Eleven impenetrable particles of unequal masses

Point particles of masses 3, 1, 3, 3, 3, 1, 3, 3, 3, 1 and 3 keep that order in a hard box of length 1. H = −Σ(1/mᵢ)∂ᵢ², and ψ vanishes at every contact, so this is a billiard in an 11-simplex. Bound its ground energy E, in units of π².

Bounds are rounded outwards (lower ones down, upper ones up). Percentages come from the printed bounds.

Equal masses m are free fermions with E = 506/m, and adding mass lowers E, so 506/3 ≤ E ≤ 506.

Let s₀, …, s₁₁ be the gaps. Their product φ is positive, and its local energy Hφ/φ, whose minimum is a lower bound (Barta), is 2/(3s₀s₁) + 2/(s₁s₂) + 2/(3s₂s₃) + 2/(3s₃s₄) + 2/(3s₄s₅) + 2/(s₅s₆) + 2/(3s₆s₇) + 2/(3s₇s₈) + 2/(3s₈s₉) + 2/(s₉s₁₀) + 2/(3s₁₀s₁₁). Apply AM–GM with the weights (5, 8, 4, 5, 4, 8, 4, 5, 4, 8, 5)/60. The resulting monomial is least at s = (5, 13, 12, 9, 9, 12, 12, 9, 9, 12, 13, 5)/120, so π²E ≥ 8×60³/(5¹⁰·8²⁴·9³⁶·12⁶⁴·13²⁶·15²⁰)^(1/60), or E ≥ 146.9.

Dropping the kinetic energy of every (k + 1)-th particle turns it into a wall that may stand anywhere. A block between walls costs e/length², and by Hölder the blocks together cost at least (Σ∛e)³. Unequal blocks are triangles and tetrahedra, certified by finite elements. Their e and all cube roots are rounded down.

k | frozen particles | blocks' masses and e | cost
1 | 1, 3, 5, 7, 9, 11 | (1) 1; (3) 1/3; (1) 1; (3) 1/3; (1) 1 | (1 + 0.693 + 1 + 0.693 + 1)³ ≥ 84.37
1 | 2, 4, 6, 8, 10 | (3) 1/3; (3) 1/3; (3) 1/3; (3) 1/3; (3) 1/3; (3) 1/3 | (0.693 + 0.693 + 0.693 + 0.693 + 0.693 + 0.693)³ ≥ 71.88
2 | 1, 4, 7, 10 | (1, 3) 3.111; (3, 1) 3.111; (3, 3) 5/3; (3) 1/3 | (1.459 + 1.459 + 1.185 + 0.693)³ ≥ 110.3
2 | 2, 5, 8, 11 | (3) 1/3; (3, 3) 5/3; (1, 3) 3.111; (3, 1) 3.111 | (0.693 + 1.185 + 1.459 + 1.459)³ ≥ 110.3
2 | 3, 6, 9 | (3, 1) 3.111; (3, 3) 5/3; (3, 3) 5/3; (1, 3) 3.111 | (1.459 + 1.185 + 1.185 + 1.459)³ ≥ 147.8
3 | 1, 5, 9 | (1, 3, 3) 7.330; (1, 3, 3) 7.330; (1, 3) 3.111 | (1.942 + 1.942 + 1.459)³ ≥ 152.5
3 | 2, 6, 10 | (3) 1/3; (3, 3, 3) 14/3; (3, 3, 3) 14/3; (3) 1/3 | (0.693 + 1.671 + 1.671 + 0.693)³ ≥ 105.6
3 | 3, 7, 11 | (3, 1) 3.111; (3, 3, 1) 7.330; (3, 3, 1) 7.330 | (1.459 + 1.942 + 1.942)³ ≥ 152.5
3 | 4, 8 | (3, 1, 3) 7.028; (3, 1, 3) 7.028; (3, 1, 3) 7.028 | (1.915 + 1.915 + 1.915)³ ≥ 189.6

Each particle moves in k of its k + 1 rows, so E ≥ 84.37 + 71.88 ≥ 156.2, E ≥ (110.3 + 110.3 + 147.8)/2 ≥ 184.2 and E ≥ (152.5 + 105.6 + 152.5 + 189.6)/3 ≥ 200.0. From above, try Πsᵃ, with a power a for each gap.

gap | adjacent Σ1/m | a | Σ(1/m)/(2a − 1) | mean s
s₀ | 1/3 | 1 | 1/3 | 3/44 = 0.068
s₁ | 1/3 + 1 = 4/3 | 3/2 | 2/3 | 4/44 = 0.091
s₂ | 1 + 1/3 = 4/3 | 3/2 | 2/3 | 4/44 = 0.091
s₃ | 1/3 + 1/3 = 2/3 | 5/4 | 4/9 | 3.5/44 = 0.080
s₄ | 1/3 + 1/3 = 2/3 | 5/4 | 4/9 | 3.5/44 = 0.080
s₅ | 1/3 + 1 = 4/3 | 3/2 | 2/3 | 4/44 = 0.091
s₆ | 1 + 1/3 = 4/3 | 3/2 | 2/3 | 4/44 = 0.091
s₇ | 1/3 + 1/3 = 2/3 | 5/4 | 4/9 | 3.5/44 = 0.080
s₈ | 1/3 + 1/3 = 2/3 | 5/4 | 4/9 | 3.5/44 = 0.080
s₉ | 1/3 + 1 = 4/3 | 3/2 | 2/3 | 4/44 = 0.091
s₁₀ | 1 + 1/3 = 4/3 | 3/2 | 2/3 | 4/44 = 0.091
s₁₁ | 1/3 | 1 | 1/3 | 3/44 = 0.068

With Σ(2a + 1) = 44 and the fourth column's sum, Dirichlet's integral gives π²E ≤ 43×42×(58/9)/4. A polynomial factor improves on it:

degree | terms | E ≤ | excess over 200.0 | time
0 | 1 | 294.9 | 47% | 5 ms
1 | 12 | 291.5 | 46% | 6 ms
2 | 78 | 267.5 | 34% | 10 ms
3 | 364 | 261.9 | 31% | 0.3 s

So 200.0 ≤ E ≤ 261.9, where the lower bound is that of k = 3. The last trial state has the mean gaps (0.062, 0.095, 0.095, 0.076, 0.077, 0.095, 0.095, 0.077, 0.076, 0.095, 0.095, 0.062).